Moment bounds for a linear bridge between formally e_g¹ and e_g³ ions

The cluster has five orbitals and six electrons, with model parameters in eV:
- ion A: orbitals z² and x²−y² at ε = 1.8, with z² raised by 0.3; U = 4, J = 0.6
- ligand L: orbital z at ε = −4; U = 4
- ion B: orbitals z² and x²−y² at ε = −5, with z² raised by 0.3; U = 4, J = 0.6
Each atom has Σ εᵢnᵢ + U Σ nᵢ↑nᵢ↓, plus Kanamori's (U − 5J/2)nᵢnⱼ − 2J Sᵢ·Sⱼ + J(c†ᵢ↑c†ᵢ↓cⱼ↓cⱼ↑ + h.c.) for each pair of its orbitals. The hopping −t Σσ (c†ᵢσ cⱼσ + h.c.) has t = 1 for A(z²)–L(z) and B(z²)–L(z).

E(S) is this finite model's lowest energy with total spin S, measured from −7.9 eV, the rounded minimum without hopping. Do high-degree operators on single atoms or bilinears between atoms give the better lower bound?

Bounds are rounded outwards (lower ones down, upper ones up). Gaps and percentages come from the printed numbers, and those marked ≤ are rounded up.

Writing n(s) for n electrons with spin s, the interacting atoms have these lowest energies at and near their fillings:
- A: 0(0) at 0; 1(1/2) at 1.8; 2(0) at 7.229; 2(1) at 6.1
- L: 0(0) at 0; 1(1/2) at −4; 2(0) at −4
- B: 2(0) at −6.371; 2(1) at −7.5; 3(1/2) at −5.7; 4(0) at −1.4

Without hopping, a lowest state has 1(1/2) on A, 2(0) on L and 3(1/2) on B, at 1.8 − 4 − 5.7. With it, numerical eigenvectors give E(0) ≤ −0.61485, E(1) ≤ −0.62360 and E(2) ≤ 2.0078. For certified lower bounds we minimize ⟨H⟩ over symmetric moments that make ⟨X†Y⟩ positive semidefinite for X and Y in one list for the whole cluster, in a state annihilated by Σnᵢ − 6, by the total Sᶻ − S and S⁺, and by operators that lead to an impossible sector. The list always has 1, c, c† and the bilinears within each atom.

One route adds the bilinears between atoms, which gives the D, Q and G conditions. The other makes each interacting atom's density matrix positive, and adds the spin-½ parts of its cubic operators c†cc and quintic ones c†c†ccc, with adjoints, in which just one orbital, a hopping one, appears an odd number of times. For example, with A's orbitals numbered in order, the commutator of c₁↑ with that atom's energy is 2.1c₁↑ + 4n₁↓c₁↑ + 2.2n₂↑c₁↑ + 2.8n₂↓c₁↑ − 0.6S⁻₂c₁↓ + 0.6c†₁↓c₂↓c₂↑. Spin dressing adds Sᶻc↑ + S⁻c↓, with an ion's spin and another atom's hopping electron.

constraints | moments for each S | seconds | E(0) ≥ | E(1) ≥ | gap/|E(1)|
atomic density matrices | 49, 91 | 0.1 | −0.750 | −0.7215 | 16%
those + cubic | 91, 175 | 0.3 | −0.6605 | −0.6255 | 0.30%
those + cubic + quintic | 163, 319 | 0.5 | −0.6604 | −0.6255 | 0.30%
DQG | 76, 165 | 0.2 | −0.6160 | −0.62361 | ≤0.01%
DQG + atomic density matrices | 82, 175 | 0.5 | −0.6159 | −0.62361 | ≤0.01%
both routes | 178, 367 | 0.8 | −0.61535 | −0.62361 | ≤0.01%
both + spin dressing | 218, 459 | 1.0 | −0.61502 | −0.62361 | ≤0.01%

For the triplet, which hopping takes down to −0.624 eV, DQG ends within 0.01 meV, while the atomic route leaves 1.9 meV. The trial states put the singlet 8.75 meV above the triplet, and the table proves at least 8.58 meV. These are some uncertified optimal moments for S = 1, each rounded on its own, where a hop is Σσ (c†c + h.c.).

mean of | first row | with cubic | DQG | last row | trial state, symmetrized
electrons in A(z²) | 0.158 | 0.083 | 0.081 | 0.081 | 0.081
electrons in A(x²−y²) | 1.000 | 1.000 | 1.000 | 1.000 | 1.000
electrons in L(z) | 1.842 | 1.880 | 1.881 | 1.881 | 1.881
electrons in B(z²) | 1.003 | 1.037 | 1.037 | 1.037 | 1.037
electrons in B(x²−y²) | 1.997 | 2.000 | 2.000 | 2.000 | 2.000
spin squared on A | 0.931 | 0.828 | 0.826 | 0.826 | 0.826
spin squared on B | 0.750 | 0.718 | 0.718 | 0.718 | 0.718
hop A(z²)–L(z) | 0.831 | 0.761 | 0.758 | 0.758 | 0.758
hop L(z)–B(z²) | 0.582 | 0.413 | 0.408 | 0.408 | 0.408
spin product of A and B | 0.192 | 0.245 | 0.246 | 0.246 | 0.246

Scaling every hopping changes the comparison as follows.

S | factor | E(S) ≤ | with cubic | gap | DQG | gap
0 | 0.25 | −0.041742 | −0.04271 | 2.3% | −0.041756 | 0.034%
0 | 0.5 | −0.16385 | −0.1700 | 3.8% | −0.16400 | 0.092%
0 | 2 | −2.0876 | −2.313 | 11% | −2.0919 | 0.21%
0 | 4 | −6.2454 | −6.817 | 9.2% | −6.2598 | 0.23%
1 | 0.25 | −0.041788 | −0.041794 | ≤0.02% | −0.041790 | ≤0.01%
1 | 0.5 | −0.16454 | −0.16465 | 0.067% | −0.16455 | ≤0.01%
1 | 2 | −2.16086 | −2.1767 | 0.73% | −2.16087 | ≤0.01%
1 | 4 | −6.53044 | −6.5611 | 0.47% | −6.53045 | ≤0.01%